A separable force with a repulsive part

An s wave u(r), with u(0) = 0, has the energy ∫u′² − g(∫Au)² + h(∫Bu)², where A = e^(−r) − e^(−2r), B = e^(−3r), g = 60 and h = 48. Enclose its lowest energy E₀.

Bounds are rounded outwards (lower ones down, upper ones up), and the test's values are rounded towards 1. Gaps and percentages come from the rounded numbers as printed.

Dropping both positive terms, E₀ ≥ −g∫A² = −60(1/2 − 1/3 − 1/3 + 1/4) = −5. To keep the kinetic energy, let [·, ·] be the form of the inverse of κ² − d²/dr², so that [e^(−ar), e^(−br)] = 1/((a + b)(a + κ)(b + κ)). By Cauchy–Schwarz, E₀ ≥ −κ² exactly when g([A, A] − [A, B]²/(1/h + [B, B])) ≤ 1.

Without the repulsion, κ = 2 passes, as g[A, A] = 60(1/18 − 1/36 − 1/36 + 1/64) = 15/16 ≤ 1. So E₀ ≥ −4.

At κ = 9/5, [A, A] = 25/392 − 25/798 − 25/798 + 25/1444 = 7825/424536, [A, B] = 25/1344 − 5/456 = 65/8512 and [B, B] = 25/3456. The test gives 60(7825/424536 − (65/8512)²/(97/3456)) ≤ 0.982, so E₀ ≥ −81/25.

At κ = 5/3, [A, A] = 9/128 − 3/88 − 3/88 + 9/484 = 321/15488, [A, B] = 9/448 − 9/770 = 207/24640 and [B, B] = 3/392. The test gives 60(321/15488 − (207/24640)²/(67/2352)) ≥ 1.094, so E₀ < −25/9.

So −3.24 ≤ E₀ ≤ −2.77, a gap of 15% of the binding energy. Numerically (uncertified) E₀ ≈ −3.156. On the same scale the lower bounds −5.00, −4.00 and −3.24 miss it by 58%, 27% and 2.7%, and the upper by 12%.